Density-matrix conditions for a hexagonal bipyramid in the attractive Hubbard model

The eight sites have one orbital each, and the 18 bonds are 1–2–…–7, 1–6, 1–7, 1–8, 2–7, 2–8, 3–7, 3–8, 4–7, 4–8, 5–7, 5–8 and 6–8. The Hamiltonian is H = −t Σ hᵢⱼ + U Σ nᵢ↑nᵢ↓, where hᵢⱼ = Σσ (c†ᵢσ cⱼσ + h.c.) hops along a bond. Here t = 1 and U = −2, so energies are in units of t.

We bound E₀, the lowest energy of this finite lattice model with six electrons and any spin, by minimizing ⟨H⟩ under conditions that every two-electron density matrix obeys. The dual solutions are verified in interval arithmetic.

Bounds are rounded outwards (lower ones down, upper ones up). Gaps, gains and their percentages come from the printed numbers.

The one-electron levels are −4.606, −1 (twice), 0, 1 (twice), 2 and 2.606, so six free electrons close a shell below a gap of 1.000. The best determinant found gives E₀ ≤ −15.6808 and a Lanczos vector of spin 0 over 3136 determinants gives E₀ ≤ −16.0231, a correlation energy of 0.3423.

Averaged over spin rotations and the 24 permutations of the sites that preserve H, the one- and two-electron density matrices have 106 distinct entries, which fix ⟨H⟩ and are tied by ⟨Σnᵢ⟩ = 6 and ⟨c†c(Σnᵢ − 6)⟩ = 0. Condition D asks for ⟨A†A⟩ ≥ 0 for every combination A of products cc, which gives blocks of 36 singlet and 28 triplet pairs. Alone, it lets all 15 electron pairs take the ground state of two electrons with the one-body terms divided by 5. That energy is at least −2.5626 for a singlet and −1.1212 for a triplet, so E₀ ≥ 15×(−2.5626) = −38.4390. This puts 4.19 electrons in one orbital.

Q does the same for c†c†, and G for c†c less a constant, with 64 charge and 64 spin operators. T1 and T2 ask for ⟨A†A + AA†⟩ ≥ 0 with A made of ccc or of c†cc, in which three-electron terms cancel; T2 has 512 spin-½ and 224 spin-3/2 operators. Symmetry splits the blocks further.

conditions | largest block | seconds | E₀ ≥ | gap/correlation energy
DQ | 12 | 0.09 | −32.760 | 4890%
DG | 16 | 0.2 | −16.1112 | 26%
DQG | 16 | 0.2 | −16.1010 | 23%
DQG + T1 | 33 | 0.4 | −16.0756 | 15%
DQG + T2 terms within a bond | 24 | 0.2 | −16.1010 | 23%
DQG + T2 terms on any two sites | 42 | 0.2 | −16.0913 | 20%
DQG + T1 + T2 | 102 | 1.9 | −16.0331 | 2.9%

The optima found violate the missing conditions by these lowest eigenvalues, for A with a unit vector of coefficients over distinct products of spin orbitals.

optimum | Q (singlet, triplet) | G (charge, spin) | T1 (spin ½, 3/2) | T2 (spin ½, 3/2)
D | −1.4, −1.4 | −2.8, −8.4 | −1.6, −1.5 | −8.4, −8.4
DQ | imposed | −1.9, −2.3 | −0.43, −0.43 | −2.3, −2.3
DG | −0.0097, ≥ 0 | imposed | −0.012, −0.00053 | −0.015, −0.0063
DQG | imposed | imposed | −0.010, −0.0027 | −0.012, −0.0069
DQG + T1 | imposed | imposed | imposed | −0.0052, −0.0028

A most violated T2 operator at the DQG optimum has 1%, 50% and 49% of its weight on one, two and three sites. Of the 0.0679 that T1 and T2 gain together, T1 alone brings 37% and T2 within bonds 0%. Taking one block out of DQG lowers its unrounded bound by 16.334 for G's spin block, 0.043 for G's charge block, 0.017 for D's singlets, 0.010 for Q's singlets and 0.004 for D's triplets, and by under 0.001 for Q's triplets. Some of the uncertified optimal moments compare with the symmetry-averaged trial state's as follows.

moment | DQ | DQG | all five | trial state
⟨n₁⟩ | 0.744 | 0.889 | 0.890 | 0.890
⟨n₇⟩ | 0.767 | 0.334 | 0.331 | 0.330
⟨n₁↑n₁↓⟩ | 1.820 | 0.263 | 0.254 | 0.253
⟨n₇↑n₇↓⟩ | 1.842 | 0.048 | 0.039 | 0.037
⟨h₁₂⟩ | 0.179 | 1.058 | 1.065 | 1.067
⟨h₁₇⟩ | 0.206 | 0.534 | 0.536 | 0.537
⟨S₁·S₂⟩ | −0.010 | −0.079 | −0.083 | −0.084
⟨S₁·S₇⟩ | −0.015 | −0.024 | −0.026 | −0.026
natural occupation 2 | 0.852 | 1.931 | 1.936 | 1.939
natural occupation 3 | 0.852 | 1.931 | 1.936 | 1.939
natural occupation 4 | 0.852 | 0.055 | 0.053 | 0.051
natural occupation 5 | 0.698 | 0.055 | 0.053 | 0.051

As U varies, the first three rungs give these lower bounds.

U | best determinant | trial spin | E₀ ≤ | DQ | DG | DQG | last gap/correlation energy
−4 | −18.605 | 0 | −19.592 | −62.097 | −19.907 | −19.882 | 29%
1 | −11.989 | 0 | −12.072 | −12.269 | −12.097 | −12.092 | 24%
2 | −10.775 | 0 | −11.105 | −11.676 | −11.204 | −11.185 | 24%
4 | −8.700 | 0 | −9.646 | −11.066 | −10.145 | −10.077 | 46%
8 | −6.785 | 0 | −8.175 | −10.694 | −9.324 | −9.258 | 78%
16 | −5.209 | 0 | −7.035 | −10.466 | −8.755 | −8.704 | 91%